Two-electron density-matrix bounds for quintet CoN, (12e, 9o)

The bond length is set to 1.58 Å. H is the Coulomb Hamiltonian of 12 electrons in the 9 natural orbitals of a ⁵A₁ CASSCF/def2-SVP solution, with 11 inner orbitals (7 a₁, 2 b₁, 2 b₂) kept full. This finite model is defined by its integrals in double precision, and its lower bounds say nothing about the continuum.

Orbitals (C2v labels; main atomic weights):
1 (a₁): Co 3dδ
2 (b₁), 3 (b₂): π; Co 3d 60%, N 2p 39%
4 (a₁): σ; Co 3d 49%, N 2p 45%
5 (b₁), 6 (b₂): π*; N 2p 57%, Co 3d 40%
7 (a₁): σ on Co; Co 4s 76%, Co 3d 13%
8 (a₂): Co 3dδ
9 (a₁): σ*; N 2p 47%, Co 3d 33%

The determinant Φ with occupations |222211110⟩ and unpaired spins up lies at −1435.2992 hartree. E is H's lowest quintet eigenvalue, in millihartree (mEh) from there, and −E will be called the correlation energy. How closely does each positivity condition bound E, and what does it forbid?

Energy bounds are rounded outwards (lower ones down, upper ones up). The gaps and percentages that follow come from the printed numbers, and are rounded down where marked ≥.

⟨H⟩ is linear in the one- and two-electron density matrices (the moments), so its minimum under conditions that every state obeys is a lower bound, here certified in interval arithmetic. The minimizing moments are called the optimum. With annihilators a, occupations n = a†a and their total N, ⟨B†B⟩ ≥ 0 for any linear combination B of monomials aa (D), a†a† (Q) or a†a (G). For aaa (T1) or a†aa (T2), the three-electron terms cancel in ⟨B†B + BB†⟩ ≥ 0. With S_z = S = 2, the sum rules are ⟨X(N↑ − 8)⟩ = ⟨X(N↓ − 4)⟩ = ⟨XS₊⟩ = 0 for X = 1 or a†a. They fix 28 ↑↑, 32 ↑↓ and 6 ↓↓ electron pairs, and 0, 5 and 10 hole pairs. The 1,279 distinct moments fill blocks of these sizes.
operators | A₁ | A₂ | B₁ | B₂
D, Q, ΔS_z = 0 | 25 | 16 | 20 | 20
D, Q, ΔS_z = ±1 | 8 | 8 | 10 | 10
G, ΔS_z = 0 | 50 | 32 | 40 | 40
G, ΔS_z = ±1 | 25 | 16 | 20 | 20
T1, ΔS_z = ±1/2 | 80 | 80 | 82 | 82
T1, ΔS_z = ±3/2 | 16 | 24 | 22 | 22
T2, ΔS_z = ±1/2 | 276 | 249 | 264 | 264
T2, ΔS_z = ±3/2 | 80 | 80 | 82 | 82

H couples Φ by V = 185 mEh to a function with occupations |211222110⟩ that lies Δ = 372 above it, so those two alone reach about Δ/2 − √(V² + Δ²/4) = −76. Full CI (270 ⁵A₁ functions) gives a state Ψ with the leading weights |222211110⟩ 0.787, |211222110⟩ 0.034, |212121111⟩ 0.032, |221112111⟩ 0.032, |222011112⟩ 0.032, |222111111⟩ 0.021 and occupations 1.984, 1.892, 1.892, 1.776, 1.106, 1.106, 1.017, 1.010, 0.219. Another quintet lies only about 3.5 mEh higher, so an optimum may resemble a mixture of states more than Ψ. Ψ proves E ≤ −213.69 and is numerically exact, so a lower bound's gap to that is its own slack. Among cheaper upper bounds, CISD (81 functions) gives −183, CISDT (207 functions) gives −188 and CISDTQ (266 functions) gives −213.69, with excitations counted by orbital occupations.

In the ladder, Pauli caps each spin orbital at one electron. An eigenvalue is the least value of a condition's mean square over B with coefficients of norm 1, and the last column has those below −10⁻⁵ of the next two conditions, at each optimum.
conditions | E ≥ | gap | gap over −E | seconds | eigenvalues
D | −12007 | 11793.31 | 5519% | 0.8 | Q −4.9, G −32
D+Pauli | −10170 | 9956.31 | 4659% | 0.9 | Q −1.0, G −8.9
DQ | −1259 | 1045.31 | 489% | 0.8 | G −1.2, T1 −0.48
DG | −273.5 | 59.81 | 28% | 1.1 | Q −0.18, T1 −0.17
DQG | −237.8 | 24.11 | 11% | 1.2 | T1 −0.063, T2 −0.11
DQG+T1 | −227.95 | 14.26 | 6.7% | 2.3 | T2 −0.021
DQG+T2 | −218.23 | 4.54 | 2.1% | 17 | T1 −0.00046
DQG+T1+T2 | −218.23 | 4.54 | 2.1% | 19 | –

D alone lets orbital 8 [Co 3dδ] hold 5.86 electrons, and Pauli closes 16% of the D gap.

The D+Pauli optimum violates Q, for example on orbitals 1, 8 [Co 3dδ]. For B = a†₁↑a†₈↓, B†B = (1−n₁↑)(1−n₈↓) = 1 − n₁↑ − n₈↓ + n₁↑n₈↓ has the mean 0.002 in Ψ, but −1.000 in that optimum. In all, Q closes 90% of the D+Pauli gap. Imposing this inequality alone gives E ≥ −10134, or 0.4% of the gain from Q. All of Q on these 2 orbitals gives E ≥ −10081, or 1.0% of that gain.

The DQ optimum violates G, for example on orbitals 1 [Co 3dδ] and 4 [σ]. For B = a†₄↓a₁↓, B†B = n₁↓(1−n₄↓) = n₁↓ − n₁↓n₄↓ has the mean 0.123 in Ψ, but −0.286 in that optimum. In all, G closes 98% of the DQ gap. Imposing this inequality alone gains next to nothing. All of G on these 2 orbitals gains next to nothing.

The DG optimum violates Q, for example on orbitals 2 [π] and 5 [π*]. For B = a†₂↓a†₅↑, B†B = (1−n₂↓)(1−n₅↑) = 1 − n₂↓ − n₅↑ + n₂↓n₅↑ has the rounded mean 0.000 in Ψ, but −0.052 in that optimum. In all, Q closes 60% of the DG gap. Imposing this inequality alone gives E ≥ −272.5, or 2.8% of the gain from Q. All of Q on these 2 orbitals gives E ≥ −268.6, or 14% of that gain.

The DQG optimum violates T1, for example on orbitals 1 [Co 3dδ], 2, 3 [π], 5 [π*] and 8 [Co 3dδ]. Take B₁ = a₃↓a₂↓a₁↓ and B₂ = a₈↓a₅↓a₂↓ (braces are anticommutators).
rounded mean of | Ψ | DQG
{B₁†, B₁} = n₁↓n₂↓n₃↓ + (1−n₁↓)(1−n₂↓)(1−n₃↓) = 1 − n₁↓ − n₂↓ − n₃↓ + n₁↓n₂↓ + n₁↓n₃↓ + n₂↓n₃↓ | 0.853 | 0.719
{B₂†, B₂} = n₂↓n₅↓n₈↓ + (1−n₂↓)(1−n₅↓)(1−n₈↓) | 0.006 | 0.003
{B₁†, B₂} = −[n₂↓ + (1−n₂↓)]a†₁↓a†₃↓a₈↓a₅↓ = −a†₁↓a†₃↓a₈↓a₅↓ | 0.058 | 0.120
In the last column the cross term's size exceeds the Cauchy–Schwarz limit √(0.719×0.003) = 0.046. For B = B₁ − 4B₂, ⟨B†B + BB†⟩ = 0.719 + 16×0.003 − 8×0.120 = −0.193, against 0.485 in Ψ. In all, T1 closes 41% of the DQG gap. Imposing this 2×2 block alone gains next to nothing. All of T1 on these 5 orbitals gives E ≥ −237.4, or 4.1% of the gain from T1.

The DQG optimum violates T2, for example on orbitals 1 [Co 3dδ], 2, 3 [π], 6 [π*] and 8 [Co 3dδ]. Take B₁ = a†₈↓a₃↓a₁↓ and B₂ = a†₂↓a₆↓a₃↓.
rounded mean of | Ψ | DQG
{B₁†, B₁} = n₁↓n₃↓(1−n₈↓) + (1−n₁↓)(1−n₃↓)n₈↓ = n₈↓ + n₁↓n₃↓ − n₁↓n₈↓ − n₃↓n₈↓ | 0.881 | 0.744
{B₂†, B₂} = (1−n₂↓)n₃↓n₆↓ + n₂↓(1−n₃↓)(1−n₆↓) | 0.012 | 0.002
{B₁†, B₂} = [n₃↓ + (1−n₃↓)]a†₁↓a†₂↓a₈↓a₆↓ = a†₁↓a†₂↓a₈↓a₆↓ | 0.058 | 0.120
In the last column the cross term's size exceeds the Cauchy–Schwarz limit √(0.744×0.002) = 0.039. For B = B₁ − 4B₂, ⟨B†B + BB†⟩ = 0.744 + 16×0.002 − 8×0.120 = −0.184, against 0.609 in Ψ. In all, T2 closes 81% of the DQG gap. Imposing this 2×2 block alone gains next to nothing. All of T2 on these 5 orbitals gives E ≥ −237.2, or 3.1% of the gain from T2.

T2 closes 68% of the DQG+T1 gap. Its eigenvalue −0.021 at that optimum belongs to B = 0.46 n₄↓a₉↓ − 0.30 a†₄↑a₉↑a₄↓ + 0.25 a†₉↑a₄↓a₄↑ − 0.24 a†₅↓a₄↓a₂↓ − 0.24 a†₆↓a₄↓a₃↓ + …

The optima's moments, here and above, are uncertified. In this selection, n with no arrow counts both spins, and S is an orbital's spin.
rounded mean of | Ψ | DQG+T1+T2 | DQG+T1 | DQG | DQ
n₁ | 1.984 | 1.930 | 1.858 | 1.720 | 1.314
n₂, n₃ | 1.892 | 1.888 | 1.876 | 1.861 | 1.562
n₄ | 1.776 | 1.774 | 1.772 | 1.763 | 1.320
n₅, n₆ | 1.106 | 1.106 | 1.102 | 1.111 | 1.287
n₇ | 1.017 | 1.020 | 1.031 | 1.037 | 1.446
n₈ | 1.010 | 1.060 | 1.118 | 1.242 | 1.386
n₉ | 0.219 | 0.228 | 0.265 | 0.294 | 0.836
a†₉↑a†₉↓a₄↓a₄↑ | −0.186 | −0.187 | −0.188 | −0.205 | −0.237
a†₉↑a†₉↓a₂↓a₂↑ | −0.022 | −0.022 | −0.025 | −0.029 | 0.013
a†₉↑a†₉↓a₁↓a₁↑ | −0.017 | −0.018 | −0.028 | −0.024 | −0.001
S₇·S₈ | 0.241 | 0.227 | 0.211 | 0.182 | 0.005
S₅·S₇ | 0.217 | 0.214 | 0.207 | 0.201 | 0.095

So −218.23 ≤ E ≤ −213.69. CISD provably holds at least 183/237.8 ≥ 76.9% of the correlation energy by DQG, and 183/218.23 ≥ 83.8% by DQG+T1+T2.